Strictly correlated electrons in Y⁸⁺ 1s² (2s,2p)⁸ (3s,3p)⁸ 3d¹⁰ (4s,4p)³

In the continuum and atomic units, Y⁸⁺ is given a spherical model density ρ by Slater's rules, with ζ rounded to two decimals. Each shell's radial distribution is ∝ r²ⁿ exp(−2ζr): 1s² has n = 1, ζ = 39 − 0.3 = 38.7; (2s,2p)⁸ has n = 2, ζ = (39 − 7·0.35 − 2·0.85)/2 → 17.43; (3s,3p)⁸ has n = 3, ζ = (39 − 7·0.35 − 8·0.85 − 2)/3 → 9.25; 3d¹⁰ has n = 3, ζ = (39 − 9·0.35 − 18)/3 → 5.95; (4s,4p)³ has n = 3.7, ζ = (39 − 2·0.35 − 18·0.85 − 10)/3.7 → 3.51. Pairs at distance d repel with w = 1/d. V is the least mean repulsion of any plan, a joint distribution of the 31 positions with density ρ.

Bounds on V are rounded outwards (lower ones down, upper ones up), and percentages come from the printed numbers unless stated otherwise. Each ⟨1/r⟩_k is rounded up.

Per electron, the shells have
shell | ⟨1/r⟩ | ⟨r⟩ | ⟨r²⟩ | mean 1/d with itself and later shells
1s | 38.7 | 0.0388 | 0.00200 | 24.19, 8.522, 3.083, 1.983, 0.9486
2sp | 8.71 | 0.143 | 0.0247 | 6.332, 3.017, 1.975, 0.9486
3sp | 3.08 | 0.378 | 0.164 | 2.388, 1.806, 0.9434
3d | 1.98 | 0.588 | 0.395 | 1.536, 0.9191
4sp | 0.949 | 1.20 | 1.60 | 0.7552
The Hartree energy is U = ½∬ρρ/d ≈ 2·24.19 + 16·8.522 + 16·3.083 + 20·1.983 + 6·0.9486 + 32·6.332 + 64·3.017 + 80·1.975 + 24·0.9486 + 32·2.388 + 80·1.806 + 24·0.9434 + 50·1.536 + 30·0.9191 + 4.5·0.7552 ≈ 1207. The unrounded terms give 1207.215, which is used below.

A first bound uses only ∫r²ρ ≈ 2·0.00200 + 8·0.0247 + 8·0.164 + 10·0.395 + 3·1.60 ≈ 10.3. As Σ_{i<j} d² = 31Σ|r_i|² − |Σr_i|², the mean d² of the 465 pairs is at most (1/15)·10.3 ≈ 0.687, and since w is falling and convex in d², V is at least 465 times w at that d²: V ≥ 561.

A simple plan puts electron k in the k-th concentric shell of unit charge, in a random direction. By Newton's theorem it sees the inner ones as central charges, so V ≤ Σ(k − 1)⟨1/r⟩_k ≤ 1·23.1 + 2·15.1 + 3·11.5 + 4·9.48 + 5·8.13 + 6·7.11 + 7·6.28 + 8·5.56 + 9·4.93 + 10·4.38 + 11·3.92 + 12·3.54 + 13·3.23 + 14·2.97 + 15·2.76 + 16·2.57 + 17·2.41 + 18·2.26 + 19·2.12 + 20·2.00 + 21·1.88 + 22·1.76 + 23·1.64 + 24·1.53 + 25·1.41 + 26·1.29 + 27·1.16 + 28·1.01 + 29·0.838 + 30·0.615 ≤ 1124.

Upper bounds. The mean number N(r) within r is 1, 2, … at r = 0.0332, 0.0559, 0.0779, 0.0970, 0.115, 0.132, 0.150, 0.170, 0.191, 0.216, 0.242, 0.270, 0.297, 0.324, 0.350, 0.376, 0.403, 0.430, 0.457, 0.487, 0.518, 0.552, 0.590, 0.632, 0.682, 0.742, 0.818, 0.922, 1.08, 1.35. Cut ρ into 3100 thin shells of equal weight, deal them into 100 equally likely configurations, optimize each one's angles and rotate it at random. Placing electrons at N(r) = t, 1 + t, 2 + t, … for 0 < t < 1 gives V ≤ 1029.55, the zigzag t, 2 − t, 2 + t, 4 − t, 4 + t, … gives 1027.87, and annealing the deal gives 1027.53 (28 s).

Lower bounds. Suppose w ≥ g = u(r) + u(r′) + Σ_{l≤L} K_l(r, r′) P_l(cos θ) at all radii and mutual angles θ, where each kernel K_l is positive semidefinite. Summed over all pairs and self-pairs, its term is a sum of squared multipole moments, which average at least those of ρ (zero for l > 0). So V ≥ 30∫ρu + ½∬ρρK₀ − ½Σ∫ρK_l(r, r). A semidefinite program finds g in 22 radial splines, and interval arithmetic checks it everywhere, lowering it slightly where needed. Gaps to the best plan are relative to U − V ≈ 180:
L | unknowns | V ≥ | gap | time | g at r = r′ = 0.36
0 | 253 | 787.66 | 133% | 9 s | 1.39
1 | 506 | 978.22 | 27% | 18 s | 1.96 + 0.86 cos θ
2 | 759 | 1011.57 | 8.9% | 21 s | 2.14 + 1.15 cos θ + 0.40 P₂
3 | 1012 | 1023.98 | 2.0% | 22 s | 2.27 + 1.38 cos θ + 0.67 P₂ + 0.24 P₃
4 | 1265 | 1026.28 | 0.69% | 26 s | 2.32 + 1.48 cos θ + 0.80 P₂ + 0.35 P₃ + 0.09 P₄
6 | 1771 | 1026.68 | 0.47% | 48 s | 2.34 + 1.53 cos θ + 0.88 P₂ + 0.42 P₃ + 0.15 P₄ + 0.03 P₅
8 | 2277 | 1026.74 | 0.44% | 66 s | 2.34 + 1.53 cos θ + 0.87 P₂ + 0.41 P₃ + 0.15 P₄ + 0.03 P₅
Terms of g under 0.005 in size are left out.

So 1026.74 ≤ V ≤ 1027.53, and rounding outwards, −180.48 ≤ V − U ≤ −179.68. What follows is uncertified. In the best plan, multipole fluctuations account for 3% of the unrounded gap (l = 1), 5% (l = 2), 4% (l = 3), 5% (l = 4), 2% (l = 5), 2% (l = 6) and 3% (l = 7). The rest is any other l, w − g on the plan's pairs, and discretization. The point-charge-plus-continuum model of V − U, −1.451∫ρ^(4/3) + 0.005317∫|∇ρ|²/ρ^(4/3) ≈ −186.81 + 6.97 = −179.84, lies inside that bracket.

The bound's derivative approximates the Kantorovich potential v = δV/δρ; a trap −v would balance the repulsion. The last three columns are averages over the best plan, for an electron at r and for the count within r:
r | N(r) | ρ | v − v(1.9) | r² × outward force | distance to nearest neighbour | count's variance
0.014 | 0.19 | 12650 | 129 | 0.04 | 0.069 | 0.2
0.024 | 0.58 | 6099 | 126 | 0.19 | 0.064 | 0.2
0.095 | 3.89 | 483 | 98.0 | 3.08 | 0.094 | 0.3
0.15 | 7.00 | 189 | 81.9 | 5.69 | 0.13 | 0.4
0.23 | 10.54 | 57 | 65.2 | 9.12 | 0.19 | 0.5
0.32 | 13.86 | 29 | 52.2 | 12.54 | 0.25 | 1.1
0.41 | 17.28 | 18 | 42.6 | 15.66 | 0.30 | 1.1
0.5 | 20.43 | 10 | 35.2 | 18.28 | 0.35 | 0.7
0.62 | 23.72 | 4.7 | 27.5 | 21.21 | 0.43 | 1.3
0.83 | 27.14 | 1.3 | 18.2 | 24.40 | 0.58 | 0.9
1.5 | 30.35 | 0.068 | 4.02 | 28.24 | 1.1 | 0.3
1.9 | 30.82 | 0.014 | 0 | 29.05 | 1.5 | 0.1

How closely the rounded series for g follow w at r = r′ = 0.36 (rounded and not yet lowered, they can slightly exceed it):
θ | w | L = 1 | L = 2 | L = 4 | L = 8
15° | 10.64 | 2.79 | 3.61 | 4.81 | 5.05
30° | 5.37 | 2.70 | 3.39 | 4.22 | 4.34
45° | 3.63 | 2.57 | 3.05 | 3.47 | 3.49
60° | 2.78 | 2.39 | 2.67 | 2.78 | 2.78
75° | 2.28 | 2.18 | 2.28 | 2.28 | 2.28
90° | 1.96 | 1.96 | 1.94 | 1.95 | 1.96
105° | 1.75 | 1.74 | 1.68 | 1.75 | 1.75
120° | 1.60 | 1.53 | 1.52 | 1.61 | 1.60
150° | 1.44 | 1.22 | 1.39 | 1.43 | 1.44
180° | 1.39 | 1.10 | 1.39 | 1.38 | 1.39

Each program's dual is a relaxed pair distribution. In any plan 31 + 2⟨Σ_{i<j} P_l(cos θ)⟩ is a mean square, but these distributions need to keep it nonnegative only for l ≤ L:
l | L = 1 | L = 2 | L = 4 | L = 8 | plan
1 | 0.1 | 0.3 | 0.2 | 0.2 | 0.1
2 | −419 | 0.9 | 2.0 | 2.2 | 2.1
3 | 72 | −406 | 2.4 | 2.2 | 2.7
4 | 356 | 314 | 5 | 8 | 9
5 | −20 | 8 | −112 | 26 | 19
6 | −220 | 291 | 187 | 85 | 77